Sum-rule bounds on the polarizability of TiH₄

TiH₄ is a regular tetrahedron with twofold axes x, y and z. It has Ti–H = 1.69 Å. Ĥ is the Coulomb Hamiltonian of 8 electrons (18 more are frozen) in 8 orbitals: 4a₁² 3t₂⁶ of Hartree–Fock (RHF) in def2-TZVPD, and the 4 virtual combinations spanning their coupled response to an electric field along z. Its rounded integrals define a finite-basis problem, not the continuum one. Energies are in Eh, with totals counted from E(RHF) = −850.604 Eh. The Fock levels are 4a₁ −0.483 (67% on H), 3t₂ −0.454 (70% on H), v₁ 0.048, v₂ 0.152 and v₃ 0.176. Percentages are uncertified weights of orbitals on sets of like atoms and, below, of vectors in excitations i → a of the RHF determinant (only the largest are listed).

ψ is the lowest of 468 ¹A states (in D₂). An excited state n, at ω above it, has strength s = |⟨n|Z|ψ⟩|², where Z sums the electrons' coordinates. Bound α_zz = 2Σs/ω in atomic units, from the sums m_k = Σsωᵏ, which are expectation values in ψ, and a sharp floor under ω. Bounds are rounded outwards. Widths are taken from the printed bounds; other table entries, intermediate steps and diagnostics use unrounded values.

Z takes ψ into 432 excited ¹B₁ states, as 42% 3t₂ → v₂, 33% 4a₁ → v₁ and 21% 3t₂ → v₃. The lowest (93% 4a₁ → v₁) has ω ≥ Δ = 0.292. Both ψ and Δ come from an untimed diagonalization, and are then verified. The sums are m₀ = 7.31199, m₁ = 2.58384, m₂ = 0.968511 and m₃ = 0.402279. Putting every ω at Δ gives Unsöld's α_zz ≤ 2m₀/Δ = 14.624/0.292 ≈ 50.1. The mean is a₁ = m₁/m₀ = 0.35337, so by convexity α_zz ≥ 14.624/0.35337 ≈ 41.3. With the variance b₁² = m₂/m₀ − a₁² ≈ 0.00758, the worst case is a 2×2 matrix with elements a₁, b₁ and a* that has one level at Δ. That needs a* = 0.292 + 0.00758/(0.35337 − 0.292) ≈ 0.416, so α_zz ≤ 14.624/(0.35337 − 0.00758/0.4156) ≈ 43.7. From m₃ the true element is a₂ ≈ 0.7292, and 14.624/(0.35337 − 0.00758/0.7292) ≈ 42.63 is a lower bound again. In general the sums through m_2k fix k Lanczos steps, and α_zz = 2m₀/(a₁ − b₁²/(a₂ − b₂²/…)). As the derivatives of 1/ω alternate in sign, this is too low when cut off after a_k (Gauss), and too high when closed by the a* that puts a pole at Δ (Radau):
k | a_k | b_k | a* | α_zz ≥ | ≤ | width/middle
1 | 0.3534 | 0.08709 | 0.4156 | 41.3 | 43.7 | 5.6%
2 | 0.7292 | 0.2409 | 0.4770 | 42.63 | 42.90 | 0.63%
3 | 0.7210 | 0.3840 | 0.8965 | 42.800 | 42.857 | 0.13%
4 | 1.174 | 0.3389 | 0.7052 | 42.8397 | 42.8480 | 0.019%

The 4 steps take 0.3 ms. At k = 2, Gauss puts the rounded strengths 6.973 at 0.334 and 0.339 at 0.748, and Radau 3.127 at 0.292, 4.042 at 0.382 and 0.142 at 0.886. The uncertified spectrum's main lines are 2.07 at 0.292 (93% 4a₁ → v₁), 3.09 at 0.336 (95% 3t₂ → v₂) and 1.83 at 0.398 (81% 3t₂ → v₃). Radau's pole at Δ gives 50% of its bound, and the real level 33% of α_zz. The upper side has 21% of the unrounded slack. The oscillator strengths sum to 2m₁ = 5.17, against 8 active electrons.

For comparison, coupled Hartree–Fock with all electrons and all of def2-TZVPD gives α_zz = 45.3 (uncertified). At a frequency ν < 0.292, 2/ω becomes 1/(ω − ν) + 1/(ω + ν). At k = 4, the ν² coefficient of α_zz lies in [390.4, 391.9], and α_zz(ν) in:
ν | k = 1 | k = 2 | k = 4
0.088 | [44.1, 47.4] | [45.76, 46.23] | [46.105, 46.130]
0.18 | [55.8, 65.9] | [59.7, 62.1] | [61.28, 61.55]
0.26 | [90.2, 176.1] | [106, 144] | [123, 136]

Changing Ti–H from 1.69 Å, with new orbitals:
Ti–H | Δ | m₀ | a₁ | b₁ | α_zz at k = 1 | at k = 4
1.90 Å | 0.252 | 7.945 | 0.3113 | 0.101 | [51.0, 55.4] | [54.330, 54.355]
2.00 Å | 0.221 | 8.263 | 0.2914 | 0.109 | [56.7, 63.4] | [61.769, 61.826]

So α_zz rises at each step from 1.69 Å to 2.00 Å.